Blume–Capel model on the close-packed bilayer, with J₁, J₁′, J₂, J₃, h and D

The infinite close-packed bilayer consists of the integer points (x, y, z) with z = 0 or 1 and x − y ≡ z mod 3, with metric R² = x² + xy + y² + 2z². Each site has a spin S = 0 or ±1, and H = Σ J SᵢSⱼ + Σ D Sᵢ² − Σ h Sᵢ, counting each pair once, with couplings labelled by symmetry class.

class | R² | example | pairs per site
1 | 3 | (0,0,0) to (1,1,0), Δz = 0 | 3
1′ | 3 | (0,0,0) to (1,0,1), Δz = ±1 | 3/2
2 | 6 | (0,0,0) to (0,2,1) | 3/2
3 | 9 | (0,0,0) to (3,0,0), Δz = 0 | 3

Bound the ground-state energy per site, E₀, for (J₁, J₁′, J₂, J₃, h, D) = (12, 4, −5, 3, 37, 15), (5, 2, −4, 3, 26, 2), (4, 3, 3, 2, 13, 9) and (4, 4, 3, 1, 41, 7).

With spatial averages M = ⟨S⟩, Q = ⟨S²⟩ and C = ⟨SᵢSⱼ⟩, the energy per site is E = 3J₁C₁ + (3/2)J₁′C₁′ + (3/2)J₂C₂ + 3J₃C₃ − hM + DQ. An inequality that holds in every state of a small cluster can be averaged over all the cluster's symmetry images. That makes it a linear constraint on these moments in any configuration, periodic or not. Below, a, b, c, … are the values on a cluster's sites, in order, and brackets give the classes of their pairs. Each step adds a constraint that the last optimum violates, and minimizes E again. The steps were picked from a wider search, with the final certificate known.

For (12, 4, −5, 3, 37, 15), E = −37M + 15Q + 36C₁ + 6C₁′ − (15/2)C₂ + 9C₃. Term by term, E ≥ −191/2 at the moments (M, Q, C₁, C₁′, C₂, C₃) = (1, 0, −1, −1, 1, −1).
On the site a (0,0,0), the integer N = a has ⟨N⟩ = M and ⟨N²⟩ = Q, so N(N−1) ≥ 0 gives L₁ = −M + Q ≥ 0. It was −1 at the last optimum; now linear programming gives E ≥ −161/2 at (1, 1, −1, −1, 1, −1).
On (0,0,0), (1,1,0) [in class 1], (a+b)(a+b−1) ≥ 0 gives L₂ = −M + Q + C₁ ≥ 0. It was −1; now E ≥ −89/2 at (1, 1, 0, −1, 1, −1).
On (0,0,0), (3,0,0) [in class 3], (a+b)(a+b−1) ≥ 0 gives L₃ = −M + Q + C₃ ≥ 0. It was −1; now E ≥ −87/2 at (0, 1, −1, −1, 1, −1).
On the regular tetrahedron a (2,−1,0), b (0,0,0), c (1,1,0), d (1,0,1) [ab, ac, bc in class 1; ad, bd, cd in 1′], N = a+b+c+d has ⟨N⟩ = 4M and ⟨N²⟩ = 4Q + 6C₁ + 6C₁′, so N(N−1) ≥ 0 gives L₄ = −2M + 2Q + 3C₁ + 3C₁′ ≥ 0. It was −4; now E ≥ −71/2 at (0, 1, −1, 1/3, 1, −1).
On (0,0,0), (3,0,0), (1,0,1) [ac in 1′; bc in 2; ab in 3], b² + c² + ab − ac − 2bc ≥ 0 in all 3³ states, so L₅ = 2Q − C₁′ − 2C₂ + C₃ ≥ 0. It was −4/3; now E ≥ −61/2 at (0, 1, −1, 1/3, 1/3, −1).
On the rhombus a (2,−1,0), b (0,0,0), c (3,0,0), d (1,1,0) [ab, ac, ad, bd, cd in 1; bc in 3], N = a+b+c+d has ⟨N⟩ = 4M and ⟨N²⟩ = 4Q + 10C₁ + 2C₃, so N(N−1) ≥ 0 gives L₆ = −2M + 2Q + 5C₁ + C₃ ≥ 0. It was −4; now E ≥ −59/2 at (1, 1, 0, 0, 1, 0).
On the sites of L₃, −a − b + ab ≥ −1 in all 3² states, so L₇ = 1 − 2M + C₃ ≥ 0. It was −1; now E ≥ −47/2 at (4/5, 1, −1/5, 1/15, 1, 3/5).
On the sites of L₄, N = a+b+c+d has ⟨N⟩ = 4M and ⟨N²⟩ = 4Q + 6C₁ + 6C₁′, so (N−1)(N−2) ≥ 0 gives L₈ = 1 − 6M + 2Q + 3C₁ + 3C₁′ ≥ 0. It was −11/5; now E ≥ −367/20 at (4/5, 1, −1/5, 4/5, 9/10, 3/5).
On the rhombus a (2,−1,0), b (0,0,0), c (3,0,0), d (1,1,0), add these lines, whose means follow the arrows:
  −(a + b + c + d) → −4M
  ab + ac + ad + bd + cd → 5C₁
  bc → C₃
Over 3⁴ states the least sum is −2, so L₉ = 2 − 4M + 5C₁ + C₃ ≥ 0. It was −8/5; now E ≥ −97/8 at (1/4, 3/4, −7/24, −1/24, 1, 11/24).
The certificate is E + 97/8 = (5/8)L₄ + (15/4)L₅ + (1/2)L₆ + (21/8)L₈ + (19/4)L₉, in which no term is negative. From above, a search of periodic cells suggests S = −1 at (0,0,0), (0,2,1); S = 0 at (3,0,0), (1,0,1); otherwise S = +1, with periods (2,2,0), (−2,4,0) (8-site cell). Per cell SᵢSⱼ sums to −4 over 24, −2 over 12, 9 over 12 and −4 over 24 pairs, and the moments are (1/4, 3/4, −1/6, −1/6, 3/4, −1/6), so E₀ = −97/8.
Relative to the ordering energy (a uniformly random configuration’s energy minus this one’s), 10 + 97/8 = 177/8, the gap went 377%, 309%, 146%, 142%, 106%, 83%, 79%, 51%, 28%, 0, and dropping one constraint reopens it to 2.8% (L₄), 20% (L₅), 1.5% (L₆), 21% (L₈) or 28% (L₉). The simpler choice of S = −1 where x + y ≡ 0 mod 2; otherwise S = +1 (4-site cell) has moments (0, 1, −1/3, −1/3, 1, −1/3), so the certificate's nonzero term is L₈ = 1, and it lies (21/8)·1 = 21/8 above the lower bound.

For (5, 2, −4, 3, 26, 2), E = −26M + 2Q + 15C₁ + 3C₁′ − 6C₂ + 9C₃. With L₁ to L₉, E ≥ −87/5 at (1/4, 1, −1/10, −2/5, 19/20, −1/2).
On the centred triangle a (0,0,0), b (3,0,0), c (1,1,0), d (0,3,0) [ac, bc, cd in 1; ab, ad, bd in 3], N = a+b+c+d has ⟨N⟩ = 4M and ⟨N²⟩ = 4Q + 6C₁ + 6C₃, so (N−1)(N−2) ≥ 0 gives L₁₀ = 1 − 6M + 2Q + 3C₁ + 3C₃ ≥ 0. It was −3/10; now E ≥ −17 at (1/2, 1, 0, 0, 1, 0).
The certificate is E + 17 = 3L₅ + L₇ + 2L₈ + L₉ + (4/3)L₁₀ + (32/3)(1 − Q). Take S = −1 at (0,0,0), (0,2,1); otherwise S = +1, with periods (2,2,0), (−2,4,0) (8-site cell). Per cell SᵢSⱼ sums to 0 over 24, 0 over 12, 12 over 12 and 0 over 24 pairs, which matches the optimum, so E₀ = −17.
Relative to the ordering energy, 4/3 + 17 = 55/3, the gap went 2.2%, 0, and dropping one constraint reopens it to 1.4% (L₇), 8.7% (L₈), 6.8% (L₉) or 2.2% (L₁₀). Dropping just L₅ costs nothing. As C₃ = −3L₇ − L₉ + (5/3)L₁₀ + (10/3)(1 − Q), any configuration within ε of E₀ has −3ε ≤ C₃ ≤ (5/4)ε.

For (4, 3, 3, 2, 13, 9), E = −13M + 9Q + 12C₁ + (9/2)C₁′ + (9/2)C₂ + 6C₃. With L₁ to L₁₀, E ≥ −11/2 at (1/4, 1/4, 0, 0, −1, 0).
On (0,0,0), (0,2,1) [in class 2], (a+b)(a+b−1) ≥ 0 gives L₁₁ = −M + Q + C₂ ≥ 0. It was −1; now E ≥ −27/5 at (−3/20, 17/20, −1/5, −7/15, −1, −1).
On the sites of L₁₀, N = a+b+c+d has ⟨N⟩ = 4M and ⟨N²⟩ = 4Q + 6C₁ + 6C₃, so N(N−1) ≥ 0 gives L₁₂ = −2M + 2Q + 3C₁ + 3C₃ ≥ 0. It was −8/5; now E ≥ −49/16 at (1/4, 1, −1/8, −3/8, −3/4, −3/8).
On the square a (0,0,0), b (1,1,0), c (−1,1,1), d (0,2,1) [ab, cd in 1; ac, bd in 1′; ad, bc in 2], N = a+b+c+d has ⟨N⟩ = 4M and ⟨N²⟩ = 4Q + 4C₁ + 4C₁′ + 4C₂, so N(N−1) ≥ 0 gives L₁₃ = −M + Q + C₁ + C₁′ + C₂ ≥ 0. It was −1/2; now E ≥ −1 at (1/4, 1/4, 0, 0, 0, 0).
On the regular octahedron a (0,0,0), b (1,1,0), c (−1,2,0), d (1,0,1), e (−1,1,1), f (0,2,1) [ab, ac, bc, de, df, ef in 1; ad, ae, bd, bf, ce, cf in 1′; af, be, cd in 2], N = a+b+c+d+e+f has ⟨N⟩ = 6M and ⟨N²⟩ = 6Q + 12C₁ + 12C₁′ + 6C₂, so (N−1)(N−2) ≥ 0 gives L₁₄ = 1 − 9M + 3Q + 6C₁ + 6C₁′ + 3C₂ ≥ 0. It was −1/2; now E ≥ −2/3 at (1/6, 1/6, 0, 0, 0, 0).
The certificate is E + 2/3 = (3/8)L₆ + 2L₁₁ + (15/8)L₁₂ + (1/2)L₁₃ + (2/3)L₁₄. Take S = +1 where 4x − y ≡ 0, 7 mod 18; otherwise S = 0 (12-site cell). Per cell SᵢSⱼ sums to 0 over 36, 0 over 18, 0 over 18 and 0 over 36 pairs, which matches the optimum, so E₀ = −2/3.
Relative to the ordering energy, 6 + 2/3 = 20/3, the gap went 73%, 71%, 36%, 5.0%, 0, and dropping one constraint reopens it to 4.3% (L₆), 5.0% (L₁₁), 26% (L₁₂), 5.0% (L₁₃) or 5.0% (L₁₄). For general couplings the multipliers are (3J₁′ + 6D − 6J₁ − 9J₂ − 6J₃)/4 on L₃, (6J₁ − 3J₁′ − 9J₂ − 18J₃ + 6D)/16 on L₆, (3J₂ + h − 3J₁′ − D)/2 on L₁₁, (6J₁ − 3J₁′ + 15J₂ + 30J₃ − 10D)/16 on L₁₂, (3J₁′ − 2h + 2D)/2 on L₁₃ and (h − D)/6 on L₁₄. Varying h alone, the proof holds for 9 ≤ h ≤ 27/2. Below 9 the structure is beaten by S = 0 everywhere, with moments (0, 0, 0, 0, 0, 0). Above 27/2 it is beaten by S = −1 at (0,0,0), (1,0,1); S = 0 at (0,3,0), (1,3,1); otherwise S = +1, with periods (2,2,0), (−2,4,0) (8-site cell), with moments (1/4, 3/4, −1/6, 1/4, −1/2, −1/6).

For (4, 4, 3, 1, 41, 7), E = −41M + 7Q + 12C₁ + 6C₁′ + (9/2)C₂ + 3C₃. With L₁ to L₁₄, E ≥ −119/5 at (1, 1, 1/5, 4/5, 0, 1).
On the sites of L₁₁, −a − b + ab ≥ −1 in all 3² states, so L₁₅ = 1 − 2M + C₂ ≥ 0. It was −1; now E ≥ −193/10 at (1, 1, 1/5, 4/5, 1, 1).
On the sites of L₆, N = a+b+c+d has ⟨N⟩ = 4M and ⟨N²⟩ = 4Q + 10C₁ + 2C₃, so (N−2)(N−3) ≥ 0 gives L₁₆ = 3 − 10M + 2Q + 5C₁ + C₃ ≥ 0. It was −3; now E ≥ −157/10 at (1, 1, 4/5, 1/5, 1, 1).
On a (2,−1,0), b (0,0,0), c (3,0,0), d (1,1,0), e (1,0,1) [ab, ac, ad, bd, cd in 1; ae, be, de in 1′; ce in 2; bc in 3], N = a+b+c+d+e has ⟨N⟩ = 5M and ⟨N²⟩ = 5Q + 10C₁ + 6C₁′ + 2C₂ + 2C₃, so (N−3)(N−4) ≥ 0 gives L₁₇ = 12 − 35M + 5Q + 10C₁ + 6C₁′ + 2C₂ + 2C₃ ≥ 0. It was −24/5; now E ≥ −27/2 at (1/2, 1/2, 1/6, 1/6, 0, 1/6).
On the sites of L₁₄, N = a+b+c+d+e+f has ⟨N⟩ = 6M and ⟨N²⟩ = 6Q + 12C₁ + 12C₁′ + 6C₂, so (N−3)(N−4) ≥ 0 gives L₁₈ = 2 − 7M + Q + 2C₁ + 2C₁′ + C₂ ≥ 0. It was −1/3; now E ≥ −179/14 at (4/7, 4/7, 2/7, 5/14, 1/7, 1/7).
On the sites of L₁₀, N = a+b+c+d has ⟨N⟩ = 4M and ⟨N²⟩ = 4Q + 6C₁ + 6C₃, so (N−2)(N−3) ≥ 0 gives L₁₉ = 3 − 10M + 2Q + 3C₁ + 3C₃ ≥ 0. It was −2/7; now E ≥ −38/3 at (2/3, 2/3, 7/18, 4/9, 1/3, 7/18).
The certificate is E + 38/3 = L₁ + (5/3)L₁₅ + (2/3)L₁₆ + (1/6)L₁₇ + (5/2)L₁₈ + (2/3)L₁₉. Take S = 0 where 4x − y ≡ 0, 1, 7, 12 mod 18; otherwise S = +1 (12-site cell). Per cell SᵢSⱼ sums to 14 over 36, 8 over 18, 6 over 18 and 14 over 36 pairs, which matches the optimum, so E₀ = −38/3.
Relative to the ordering energy, 14/3 + 38/3 = 52/3, the gap went 64%, 38%, 18%, 4.8%, 0.69%, 0, and dropping one constraint reopens it to 1.9% (L₁), 5.9% (L₁₅), 4.2% (L₁₆), 0.48% (L₁₇), 4.8% (L₁₈) or 0.69% (L₁₉). For general couplings the multipliers are (4D − 4J₁ − J₁′ − 4J₃)/4 on L₁, (12J₂ + 2h − 8J₁ − 11J₁′ − 8J₃ − 2D)/12 on L₁₅, (26J₁ − 7J₁′ + 6J₂ − 10J₃ − 2h + 2D)/24 on L₁₆, (h − 4J₁ − J₁′ − 3J₂ − 4J₃ − D)/6 on L₁₇, (8J₁ + 5J₁′ + 6J₂ + 8J₃ − 2h + 2D)/4 on L₁₈ and (2J₁ + 5J₁′ + 6J₂ + 38J₃ − 2h + 2D)/24 on L₁₉. Varying D alone, the proof holds for 6 ≤ D ≤ 8. Above 8 the structure is beaten by S = +1 where x + y + z ≡ 0 mod 2; otherwise S = 0 (4-site cell), with moments (1/2, 1/2, 1/6, 1/3, 0, 1/6).

The searches whose results were kept took 0.4 s.